Delsarte–Yudin bounds for 17 particles on a circle with the double-Gaussian potential exp(−0.6r²) − 0.5 exp(−1.8r²)

N = 17 classical particles lie on the unit circle in ℝ², and r is the chord between two. The energy E sums exp(−0.6r²) − 0.5 exp(−1.8r²) over all 136 pairs, and E₀ is its minimum. Particles may coincide.

Bounds, including those on the energy's second difference in N, are rounded outwards (lower ones down, upper ones up). Gaps and the slack on the trial come from the printed bounds, and shares of the slack are rounded so that they add up.

Write exp(−0.6r²) − 0.5 exp(−1.8r²) as f(t), with t = x·y = 1 − r²/2. For a pair at the angle θ put P_k(t) = cos kθ. By the addition theorem, each structure factor S_k = 1 + (2/17) Σ_pairs P_k(t) is a sum of squares. For h = Σ c_k P_k,
E = 144.5 c₀ − 8.5 h(1) + Σ_pairs (f − h) + 8.5 Σ_(k≥1) c_k S_k,
so E₀ ≥ 144.5 c₀ − 8.5 h(1) if h ≤ f and c₁, c₂, … ≥ 0. Numerically f = 0.310 + 0.245 P₁ + 0.00581 P₂ − 0.0327 P₃ − 0.0187 P₄ − 0.00683 P₅ − 0.00198 P₆ + … The negative P₃ term rules out h = f.

Linear programs find h, and interval arithmetic proves h ≤ f. The dual optimum (uncertified) gives a particle w partners at each contact point t, and its first negative S_k shows the least degree worth trying next.
degree | t (w) with w ≥ 0.01 | f(t) | lower bound | next S_k ≤ −0.002 (k ≤ 30) | seconds
1 | −0.337 (12.7), 1 (3.3) | 0.197, 0.5 | 35.246 | S₂ = −5.6 | 0.03
2 | −0.5 (11.3), 1 (4.7) | 0.163, 0.5 | 35.5395 | – | 0.07

The best of 300 descents puts the particles on 3 sites, to within r = 0.02: 2 sites holding 6 and 1 site holding 5. Pairs of sites lie at t = −0.566 (×1), −0.466 (×2). Its S_k start 0.020, 0.19, 17, 0.029, 0.50, 16. Its verified energy gives 35.5395 ≤ E₀ ≤ 35.6134. Random positions average 42.175, so the correlation energy (the amount that the upper bound saves) is 6.562. Relative to the correlation energy, the gap is 5.6% at degree 1 and 1.1% at 2.

A short certificate is exactly
h = 0.275359 + 0.21317 P₁ + 0.01147 P₂,
with h ≤ f proved on 11 subintervals. It has h(1) = 0.499999 against f(1) = 0.5, so E₀ ≥ 35.5393. Its slack on the trial is 0.0741. From unrounded values, the S_k supply 74.7% of that, including S₁ (49.7%) and S₂ (25.0%). The table shares out the rest, assigning the trial's pairs to the nearest local minimum of f − h.
t | P₁, P₂ | f | h | pairs | share of slack
−0.5 | −0.5, −0.5 | 0.163041 | 0.163039 | 96 | 25.2%
1 | 1, 1 | 0.500000 | 0.499999 | 40 | 0.1%

The same h gives E₀ ≥ 0.1376795N² − 0.2499995N for every N.
N | lower | trial's sites × occupancy | upper
15 | 27.227895 | 3×5 | 27.228045
16 | 31.2459 | 1×6 + 2×5 | 31.3251
17 | 35.5393 | 2×6 + 1×5 | 35.6134
18 | 40.108167 | 3×6 | 40.108385
19 | 44.9523 | 1×7 + 2×6 | 45.0312
With the best bounds for 17, this puts E₀(18) − 2E₀(17) + E₀(16) between 0.12 and 0.36.

Must particles come close? If all pairs have r ≥ r₀, h ≤ f is only needed there, and degree 30 gives E ≥ 35.5483 for r₀ = 0.02, E ≥ 35.5941 for r₀ = 0.05 and E ≥ 36.279 for r₀ = 0.1. The last exceeds the upper bound, so every ground state has a pair with r < 0.1.